An exciton in a polarizable monolayer in a magnetic field

The Rytova–Keldysh attraction with screening length r₀ = 10 is v = ∫₀^∞ e^(−t) dt/√(r² + 100t²). In excitonic units the relative motion in the continuum plane has H = −½∇² + V, with V = −v + 0.125r² for equal masses and zero pseudomomentum in a field B = 1. Enclose E, the third level with angular momentum m = 1.

Bounds are rounded outwards (lower ones down, upper ones up), and coefficients so as to lower each tangent and raise the parabola. Gaps and percentages come from the printed numbers.

On radial functions, with measure r dr, H = −½(d²/dr² + (1/r)d/dr) + 0.5/r² + V. Near 0, v ≈ 0.1 ln(11.23/r) + 0.01r, and far out v ≈ 1/r − 100/r³. Since V ≥ −1/r, the Coulomb level with two nodes, n = 7/2, gives E ≥ −1²/(2·3.5²) = −2/49. V is convex in 1/r, so it lies above its tangent at r = 2.6, 2.448 − 4.605/r. Hence E ≥ 2.448 − 4.605²/(2·3.5²) ≥ 1.582. V is concave in r², so it lies below the parabola −0.182 + 0.1282r² that touches at r = 3.5. Its frequency is ω = √0.2564, so E ≤ −0.182 + 6ω ≤ 2.857.

Some values, each from the unrounded v:
r | r·v | V | tangent | parabola
0.09 | 0.0435 | −0.483 | −48.7 | −0.181
0.3 | 0.110 | −0.354 | −12.9 | −0.170
0.8 | 0.217 | −0.192 | −3.31 | −0.100
2 | 0.379 | 0.310 | 0.146 | 0.331
3 | 0.470 | 0.968 | 0.913 | 0.972
5 | 0.592 | 3.01 | 1.53 | 3.02
8 | 0.705 | 7.91 | 1.87 | 8.02
20 | 0.881 | 50.0 | 2.22 | 51.1

Temple's E ≥ ⟨H⟩ − variance/(ρ − ⟨H⟩) needs a floor ρ under all but three levels of m = 1. The tangent at r = 3, with n = 9/2, gives 3.297 − 6.987²/(2·4.5²) ≥ 2.091, which is below E. Counting nodes in a staircase below V gives ρ = 3.789.

Lehmann's and Ritz's bounds from r (1 + αr)exp(−αr), with a geometric sequence of α chosen afresh in each row. The moments (uncertified) are Ritz's, and the variance is that of the mixture with the highest Temple bound. Gaps are relative to the last ⟨v⟩.
functions | first α | ratio | ⟨r⟩ | ⟨v⟩ | variance | lower | upper | gap/⟨v⟩ | seconds, given the α
3 | 1.2 | 1.3 | 2.74 | 0.203 | 0.72 | 1.7 | 3.6 | 11 | 0.02
4 | 1 | 1.2 | 2.69 | 0.202 | 0.52 | 1.8 | 3.4 | 9.4 | 0.02
5 | 0.9 | 1.3 | 3.46 | 0.166 | 0.62 | 2.20 | 3.05 | 5.0 | 0.02
7 | 1 | 1.2 | 3.11 | 0.172 | 0.14 | 2.72 | 2.87 | 0.88 | 0.03
10 | 0.9 | 1.2 | 3.14 | 0.170 | 0.026 | 2.813 | 2.835 | 0.13 | 0.04
14 | 1 | 1.2 | 3.13 | 0.170 | 0.0077 | 2.8269 | 2.8313 | 0.026 | 0.06
19 | 0.6 | 1.2 | 3.12 | 0.170 | 0.0012 | 2.82979 | 2.83056 | 0.0045 | 0.08

So 2.82979 ≤ E ≤ 2.83056. Half of the variance comes from r < 6.0 with three functions, and from r < 3.5 with 19. Relative to ⟨v⟩, the earlier lower bounds fall short of the best upper one by 1690% (Coulomb) and 734% (tangent).

Varying B:
B | tangent | parabola | lower | upper
0.35 | 0.4845 | 0.9421 | 0.91861 | 0.91953
0.7 | 1.065 | 1.969 | 1.9424 | 1.9445
1 | 1.582 | 2.857 | 2.82979 | 2.83056
1.4 | 2.267 | 4.043 | 4.0127 | 4.0176
2.8 | 4.68 | 8.215 | 8.171 | 8.191